Blume–Emery–Griffiths model on the honeycomb lattice, with J₁, J₂, J₃, J₄, K₁ and D

The infinite honeycomb lattice consists of the integer points (x, y) with x − y not divisible by 3, with metric R² = x² + xy + y². Each site has a spin S = 0 or ±1, and H = Σ J SᵢSⱼ + Σ K Sᵢ²Sⱼ² + Σ D Sᵢ², counting each pair once, with couplings labelled by symmetry class.

class | R² | example | pairs per site
1 | 1 | (1,0) to (0,1) | 3/2
2 | 3 | (2,0) to (0,1) | 3
3 | 4 | (−1,0) to (1,0) | 3/2
4 | 7 | (−2,0) to (0,1) | 3

Bound the ground-state energy per site, E₀, for (J₁, J₂, J₃, J₄, K₁, D) = (3, 1, 1, 1, 1, 1), (−4, 3, 2, −1, −3, 6), (6, 5, −4, −6, 1, 4) and (−3, 1, 1, 1, 1, 1).

With spatial averages Q = ⟨S²⟩, C = ⟨SᵢSⱼ⟩ and X = ⟨Sᵢ²Sⱼ²⟩, the energy per site is E = (3/2)J₁C₁ + 3J₂C₂ + (3/2)J₃C₃ + 3J₄C₄ + (3/2)K₁X₁ + DQ. An inequality that holds in every state of a small cluster can be averaged over all the cluster's symmetry images. That makes it a linear constraint on these moments in any configuration, periodic or not. Below, a, b, c, … are the values on a cluster's sites, in order, and brackets give the classes of their pairs. Each step adds a constraint that the last optimum violates, and minimizes E again. The steps were picked from a wider search, with the final certificate known.

For (3, 1, 1, 1, 1, 1), E = Q + (9/2)C₁ + 3C₂ + (3/2)C₃ + 3C₄ + (3/2)X₁. Term by term, E ≥ −12 at the moments (Q, C₁, C₂, C₃, C₄, X₁) = (0, −1, −1, −1, −1, 0).
On the pair a (1,0), b (0,1) [in class 1], ab + a²b² ≥ 0 in all 3² states, so L₁ = C₁ + X₁ ≥ 0. It was −1 at the last optimum; now linear programming gives E ≥ −21/2 at (0, −1, −1, −1, −1, 1).
On the sites of L₁, a² + b² − 2a²b² ≥ 0 in all 3² states, so L₂ = Q − X₁ ≥ 0. It was −1; now E ≥ −19/2 at (1, −1, −1, −1, −1, 1).
On the right triangle a (−1,0), b (1,0), c (0,1) [bc in class 1; ac in 2; ab in 3], b² + c² + ab + ac + bc − b²c² ≥ 0 in all 3³ states, so L₃ = 2Q + C₁ + C₂ + C₃ − X₁ ≥ 0. It was −2; now E ≥ −13/2 at (1, −1, −1, 1, −1, 1).
On (1,0), (3,1), (0,2) [ac in 2; ab, bc in 4], ab + ac + bc ≥ −1 in all 3³ states, so L₄ = 1 + C₂ + 2C₄ ≥ 0. It was −2; now E ≥ −7/2 at (1, −1, −1, 1, 0, 1).
The certificate is E + 7/2 = 3L₁ + (3/2)L₃ + (3/2)L₄ + 2(1 − Q), in which no term is negative. From above, a search of periodic cells suggests S = −1 where x − y ≡ 1 mod 3; otherwise S = +1 (2-site cell). Per cell SᵢSⱼ sums to −3 over 3, 6 over 6, −3 over 3 and −6 over 6 pairs, and the moments are (1, −1, 1, −1, −1, 1), so E₀ = −7/2.
Relative to the ordering energy (a uniformly random configuration’s energy minus this one’s), 4/3 + 7/2 = 29/6, the gap went 176%, 145%, 124%, 62%, 0, and dropping one constraint reopens it to 62% (L₁), 62% (L₃) or 62% (L₄).

For (−4, 3, 2, −1, −3, 6), E = 6Q − 6C₁ + 9C₂ + 3C₃ − 3C₄ − (9/2)X₁. With L₁ to L₄, E ≥ −39/2 at (1, 1, −1, −1, 1, 1).
On (1,0), (2,0), (0,1) [ab, ac in 1; bc in 2], the integer N = 2a−b−c has ⟨N⟩ = 0 and ⟨N²⟩ = 6Q − 8C₁ + 2C₂, so N(N−1) ≥ 0 gives L₅ = 3Q − 4C₁ + C₂ ≥ 0. It was −2; now E ≥ −15 at (1, 1/2, −1, −1/2, 1, 1).
On the sites of L₄, (a−2b+c)(a−2b+c−1) ≥ 0 gives L₆ = 3Q + C₂ − 4C₄ ≥ 0. It was −2; now E ≥ −27/2 at (1, 1/2, −1, −1/2, 1/2, 1).
On the sites of L₅, 2a² + b² + c² − 2ab − 2ac + 2bc − a²b² − a²c² ≥ 0 in all 3³ states, so L₇ = 2Q − 2C₁ + C₂ − X₁ ≥ 0. It was −1; now E ≥ −11 at (1, 1/3, −1, −1, 1/2, 1/3).
On the sites of L₄, −ab + ac − bc ≥ −1 in all 3³ states, so L₈ = 1 + C₂ − 2C₄ ≥ 0. It was −1; now E ≥ −19/2 at (1, 1/3, −1, −1, 0, 1/3).
On (−1,0), (1,0), (0,2) [bc in 2; ab in 3; ac in 4], ab + ac + bc ≥ −1 in all 3³ states, so L₉ = 1 + C₂ + C₃ + C₄ ≥ 0. It was −1; now E ≥ −15/2 at (1, 1/3, −1/3, −1, 1/3, 1).
The certificate is E + 15/2 = 3L₇ + 3L₈ + 3L₉ + (3/2)(1 − X₁). Take S = −1 where x − y ≡ 1, 2 mod 6; otherwise S = +1 (4-site cell). Per cell SᵢSⱼ sums to 2 over 6, −4 over 12, −6 over 6 and 4 over 12 pairs, which matches the optimum, so E₀ = −15/2.
Relative to the ordering energy, 2 + 15/2 = 19/2, the gap went 126%, 79%, 63%, 37%, 21%, 0, and dropping one constraint reopens it to 32% (L₇), 26% (L₈) or 21% (L₉). For general couplings the multipliers are (3J₁ + 2D)/6 on L₃, (D − 3J₁)/6 on L₇, (6J₂ − 6J₄ − D)/6 on L₈, (6J₂ + 3J₄ − D)/3 on L₉, (3J₃ − J₁ − 4J₂ − 2J₄)/2 on (1 + C₃) and (−3K₁ − D)/2 on (1 − X₁). Varying J₃ alone, the proof holds for J₃ ≥ 2.

For (6, 5, −4, −6, 1, 4), E = 4Q + 9C₁ + 15C₂ − 6C₃ − 18C₄ + (3/2)X₁. With L₁ to L₉, E ≥ −49/2 at (1, −1, −1, 1, 0, 1).
On (2,0), (0,1), (1,2) [all pairs in class 2], ab + ac + bc ≥ −1 in all 3³ states, so L₁₀ = 1 + 3C₂ ≥ 0. It was −2; now E ≥ −41/2 at (1, −1, −1/3, 1, 1/3, 1).
On the centred triangle a (1,−1), b (1,0), c (2,0), d (0,1) [ab, bc, bd in 1; ac, ad, cd in 2], 2b² + 2ab + ac + ad + 2bc + 2bd + cd ≥ −1 in all 3⁴ states, so L₁₁ = 1 + 2Q + 6C₁ + 3C₂ ≥ 0. It was −4; now E ≥ −97/6 at (5/9, −5/27, −1/3, 1, 1/3, 5/27).
On (−1,0), (1,0) [in class 3], (a−b)(a−b−1) ≥ 0 gives L₁₂ = Q − C₃ ≥ 0. It was −4/9; now E ≥ −31/2 at (1, −1/3, −1/3, 1, 1/3, 1/3).
On the sites of L₁, −a² − b² + a²b² ≥ −1 in all 3² states, so L₁₃ = 1 − 2Q + X₁ ≥ 0. It was −2/3; now E ≥ −29/2 at (1, −1/3, −1/3, 1, 1/3, 1).
On a (1,−1), b (1,0), c (2,0), d (−1,1), e (0,2), add these lines, whose means follow the arrows:
  a² + c² + d² + e² → 4Q
  ab + bc → 2C₁
  2(ac + de) − (bd + be) → 2C₂
  −2(ad + ce) → −4C₃
  −2(ae + cd) → −4C₄
Over 3⁵ states the least sum is 0, so L₁₄ = 2Q + C₁ + C₂ − 2C₃ − 2C₄ ≥ 0. It was −4/3; now E ≥ −21/2 at (1, −1/3, −1/3, 1/3, 1/3, 1).
The certificate is E + 21/2 = 6L₈ + L₁₀ + L₁₁ + (3/2)L₁₃ + 3L₁₄ + (1 − Q). Take S = −1 where 4x − y ≡ 1, 2, 4, 11 mod 12; otherwise S = +1 (8-site cell). Per cell SᵢSⱼ sums to −4 over 12, −8 over 24, 4 over 12 and 8 over 24 pairs, which matches the optimum, so E₀ = −21/2.
Relative to the ordering energy, 10/3 + 21/2 = 83/6, the gap went 101%, 72%, 41%, 36%, 29%, 0, and dropping one constraint reopens it to 29% (L₈), 14% (L₁₀), 19% (L₁₁), 7.2% (L₁₃) or 29% (L₁₄). The simpler choice of S = −1 where x − y ≡ 1, 5 mod 9; S = +1 for 2, 7; otherwise S = 0 (6-site cell) has moments (2/3, −1/3, 0, 0, 1/3, 1/3), so the certificate's nonzero terms are L₈ = 1/3, L₁₀ = 1, L₁₁ = 1/3, L₁₄ = 1/3 and 1 − Q = 1/3, and it lies 6·(1/3) + 1 + 1/3 + 3·(1/3) + 1/3 = 14/3 above the lower bound.

For (−3, 1, 1, 1, 1, 1), E = Q − (9/2)C₁ + 3C₂ + (3/2)C₃ + 3C₄ + (3/2)X₁. With L₁ to L₁₄, E ≥ −61/16 at (1/2, 5/8, 1, −1, −1, 0).
On the sites of L₁, (b−a)(b−a−1) ≥ 0 gives L₁₅ = Q − C₁ ≥ 0. It was −1/8; now E ≥ −29/8 at (1/2, 1/2, 1/2, −3/4, −3/4, 0).
On the sites of L₁, −ab + a²b² ≥ 0 in all 3² states, so L₁₆ = −C₁ + X₁ ≥ 0. It was −1/2; now E ≥ −7/2 at (1, 1, 1, −1, −1, 1).
On a (2,−2), b (0,−1), c (1,−1), d (3,−1), e (1,0), f (2,0), g (−1,1), k (0,1), l (2,1), m (0,2), add:
  2(c² + f² + k²) + a² + b² + d² + g² + l² + m² − 2e² → 10Q
  −2(ac + bc + df + fl + gk + km) − 4(ce + ef + ek) → −24C₁
  3(ab + dl + gm) + 2(cf + ck + fk) → 15C₂
  2(af + bk + cd + cg + fm + kl) → 12C₃
  2(ak + bf + cl + cm + dk + fg) → 12C₄
  2(c²e² + e²f² + e²k²) → 6X₁
Over 3¹⁰ states the least sum is −5, so L₁₇ = 5 + 10Q − 24C₁ + 15C₂ + 12C₃ + 12C₄ + 6X₁ ≥ 0. It was −12; now E ≥ −2 at (1, 1, 1, 0, −1, 1).
On the sites of L₁₇, add:
  −3(ac + bc + ce + df + ef + ek + fl + gk + km) → −27C₁
  4(ab + dl + gm) → 12C₂
  2(af + bk + cd + cg + fm + kl) → 12C₃
  2(ak + bf + cl + cm + dk + fg) → 12C₄
  a²c² + b²c² + c²e² + d²f² + e²f² + e²k² + f²l² + g²k² + k²m² → 9X₁
Over 3¹⁰ states the least sum is −12, so L₁₈ = 4 − 9C₁ + 4C₂ + 4C₃ + 4C₄ + 3X₁ ≥ 0. It was −2; now E ≥ −85/44 at (8/11, 5/11, −1/11, 5/22, −5/11, 5/11).
On the sites of L₁₁, −3ab + 2ac + 2ad − 3bc − 3bd + 2cd + a²b² + b²c² + b²d² ≥ −2 in all 3⁴ states, so L₁₉ = 2 − 9C₁ + 6C₂ + 3X₁ ≥ 0. It was −14/11; now E ≥ −24/13 at (17/26, 19/39, 2/13, 2/13, −15/26, 19/39).
On a (0,−1), b (1,−1), c (−1,0), d (1,0), e (2,0), f (−1,1), g (0,1), k (2,1), l (0,2), m (1,2), add:
  4(b² + e² + f² + l²) + a² + c² + k² + m² → 20Q
  −2dg − 3(ab + ac + cf + ek + km + lm) − 4(bd + de + fg + gl) → −36C₁
  6(be + fl) + 4(af + bc + em + kl) + 2(ad + cg + dk + gm) → 36C₂
  3(bf + el) − 2(ag + cd + dm + gk) → −2C₃
  8(bl + ef) + ae + bk + cl + fm → 20C₄
  2d²g² + a²b² + c²f² + e²k² + l²m² − (a²c² + k²m²) → 4X₁
Over 3¹⁰ states the least sum is −6, so L₂₀ = 3 + 10Q − 18C₁ + 18C₂ − C₃ + 10C₄ + 2X₁ ≥ 0. It was −55/39; now E ≥ −25/14 at (59/98, 25/49, 16/49, 5/49, −65/98, 25/49).
On (−2,0), (0,1) [in class 4], a² + b² + 2ab ≥ 0 in all 3² states, so L₂₁ = Q + C₄ ≥ 0. It was −3/49, but (5/8, 13/28, 1/4, 1/14, −5/8, 13/28) still reaches −25/14.
On a cluster of 9 sites, optimized weights (not listed), checked on all 3⁹ states, give L₂₂ = 28 + 37Q − 74C₁ + 62C₂ + 28C₃ + 94C₄ + 25X₁ ≥ 0. It was −103/8; now E ≥ −17427/10978 at (439/499, 523/1497, −283/1497, −3473/16467, −6317/16467, 379/499).
On the sites of L₁₇, add:
  −2(c² + e² + f² + k²) → −8Q
  −(ac + bc + ce + df + ef + ek + fl + gk + km) → −9C₁
  2(ab + dl + gm) → 6C₂
  af + bk + cd + cg + fm + kl → 6C₃
  ak + bf + cl + cm + dk + fg → 6C₄
  a²c² + b²c² + c²e² + d²f² + e²f² + e²k² + f²l² + g²k² + k²m² → 9X₁
Over 3¹⁰ states the least sum is −8, so L₂₃ = 8 − 8Q − 9C₁ + 6C₂ + 6C₃ + 6C₄ + 9X₁ ≥ 0. It was −24/499; now E ≥ −20145/12694 at (505/577, 613/1731, −313/1731, −3923/19041, −7319/19041, 437/577).
The certificate is E + 20145/12694 = (137/6347)L₁₇ + (918/6347)L₁₈ + (1235/12694)L₁₉ + (75/12694)L₂₀ + (138/6347)L₂₂ + (63/6347)L₂₃. Take S = −1 where y ≡ 0, 1 mod 4; otherwise S = +1 (8-site cell). Per cell SᵢSⱼ sums to 4 over 12, −8 over 24, −4 over 12 and −8 over 24 pairs, and the moments are (1, 1/3, −1/3, −1/3, −1/3, 1), so −20145/12694 ≤ E₀ ≤ −3/2. The gap, (138/6347)·4 = 552/6347, comes from L₂₂ = 4. The search did not close it.
Relative to the ordering energy, 4/3 + 3/2 = 17/6, the gap went 82%, 75%, 71%, 18%, 15%, 12%, 10%, 10%, 3.1%, 3.1%, and dropping one constraint widens it to 5.9% (L₁₇), 6.6% (L₁₈), 4.7% (L₁₉) or 10% (L₂₂). Dropping another loses only 0.041% (L₂₀) or 0.017% (L₂₃) of that energy. The simpler choice of S = −1 where x − y ≡ 1, 8 mod 9; S = +1 for 4, 5; otherwise S = 0 (6-site cell) has moments (2/3, 1/3, 0, 0, −1/3, 1/3), so the certificate's nonzero terms are L₁₇ = 5/3, L₁₈ = 2/3, L₂₀ = 1, L₂₂ = 5 and L₂₃ = 2/3, and it lies (137/6347)·(5/3) + (918/6347)·(2/3) + (75/12694)·1 + (138/6347)·5 + (63/6347)·(2/3) = 9659/38082 above the lower bound.

The searches whose results were kept took 2 s.